13 repelling beads joined by 18 springs

Classical beads a to m move in three dimensions. Each of the springs ab, ah, al, bc, bd, bj, de, dm, ef, eg, ej, gh, gk, hi, hj, kl, km, lm has the energy r²/2, and each of the 78 pairs of beads adds 1/r³, r being their distance. Springs can cross. Enclose the lowest energy E₀.

Bounds are rounded outwards (lower ones down, upper ones up), the best c down, and energies in other dimensions up. Gaps come from the printed bounds.

For any w > 0, 1/r³ ≥ m(w) − wr²/2 with m = (5/2)(w/3)^(3/5), and equality at w = 3/r⁵. Giving each pair a weight w leaves Σ m(w) plus a quadratic form in the positions, with the matrix Ω = L − L(w), where L is the springs' graph Laplacian and L(w) that of the weights. So Ω ⪰ 0 proves E₀ ≥ Σ m(w).

Equal weights. The degrees are 3, 4, 1, 3, 4, 1, 3, 4, 1, 3, 3, 3, 3, and det(λ − L) = λ(λ⁴ − 12λ³ + 45λ² − 62λ + 26)(λ⁴ − 12λ³ + 48λ² − 71λ + 29)². Its lowest nonzero root, 0.6506, must cover the eigenvalue 13w of L(w), so w = 0.05004 (rounded down) and E₀ ≥ 16.72.

Paths. There are 18, 30, 21, 9 pairs at graph distances D = 1, 2, 3, 4. Try w = c/D⁵. By Cauchy–Schwarz a pair's r² is at most D times the sum of r² along a shortest path, so it loads each spring there by c/D⁴, shared equally among such paths. The loads, divided by c, are
ab ah bd de eg gh: 1 + 4/16 + 4/81 + 2/256 = 1.3072
al dm gk: 1 + 4/16 + 4/81 + 1/256 = 1.3033
bc ef hi: 1 + 3/16 + 4/81 + 4/256 = 1.2525
bj ej hj: 1 + 3/16 + 4/81 + 2/256 = 1.2447
kl km lm: 1 + 2/16 + 1/81 + 1/256 = 1.1413
Loads up to 1 keep Ω ⪰ 0, so c ≈ 0.7650. The unrounded c gives m ≈ 1.1012, 0.1376, 0.0408, 0.0172 and E₀ ≥ 24.96. Testing Ω directly allows c = 0.8364, for 26.33.

Free weights. E is convex in the Gram matrix of the beads, so its minimum in 12 dimensions is easy to find, and its unrounded distances give the best w, here rounded down.
pairs | D | r | w | m
ab ah bd de eg gh | 1 | 1.396 | 0.565 | 0.91811
al dm gk | 1 | 1.374 | 0.613 | 0.96415
bc ef hi | 1 | 1.331 | 0.719 | 1.06097
bj ej hj | 1 | 1.356 | 0.654 | 1.00234
kl km lm | 1 | 1.299 | 0.812 | 1.14130
ac ai cd df fg gi | 2 | 2.417 | 0.0363 | 0.17685
ad ag dg | 2 | 2.099 | 0.0736 | 0.27027
aj dj gj | 2 | 1.870 | 0.131 | 0.38197
ak am dk dl gl gm | 2 | 2.148 | 0.0656 | 0.25224
be bh eh | 2 | 2.019 | 0.0894 | 0.30372
bl bm ek em hk hl | 2 | 2.268 | 0.0499 | 0.21406
cj fj ij | 2 | 2.402 | 0.0375 | 0.18034
ae bg dh | 3 | 2.487 | 0.0315 | 0.16243
bf bi ce ch ei fh | 3 | 3.185 | 0.00915 | 0.07736
bk el hm | 3 | 2.787 | 0.0178 | 0.11532
cl cm fk fm ik il | 3 | 3.305 | 0.00761 | 0.06926
jk jl jm | 3 | 2.819 | 0.0168 | 0.11139
af cg di | 4 | 3.814 | 0.00371 | 0.04501
cf ci fi | 4 | 4.148 | 0.00244 | 0.03500
ck fl im | 4 | 4.038 | 0.00279 | 0.03793
Ω has the diagonal 0.74, 1.151, 0.126, 0.74, 1.151, 0.126, 0.74, 1.151, 0.126, 0.482, 0.479, 0.479, 0.479, and exact elimination finds only the positive pivots 0.740, 0.895, 0.05, 0.427, 0.856, 0.05, 0.356, 0.654, 0.03, 0.002, 0.008, 0.006. So E₀ ≥ 27.683. Weights of 14 digits (0.02 s) give 27.700143, and with the best of 150 descents in 3D,
27.700143 ≤ E₀ ≤ 27.700144.

Relative to the upper bound, the gap is 40% with equal weights, 9.9% with paths, 4.9% with the best c and under 0.0001% with free weights. The relaxed optimum spans 3 dimensions (numerically), with Σx² = 13.7, 13.7, 12.3 along its principal axes. The best energies found in 1D (80.4055) and in 2D (33.0619) obey the same bound.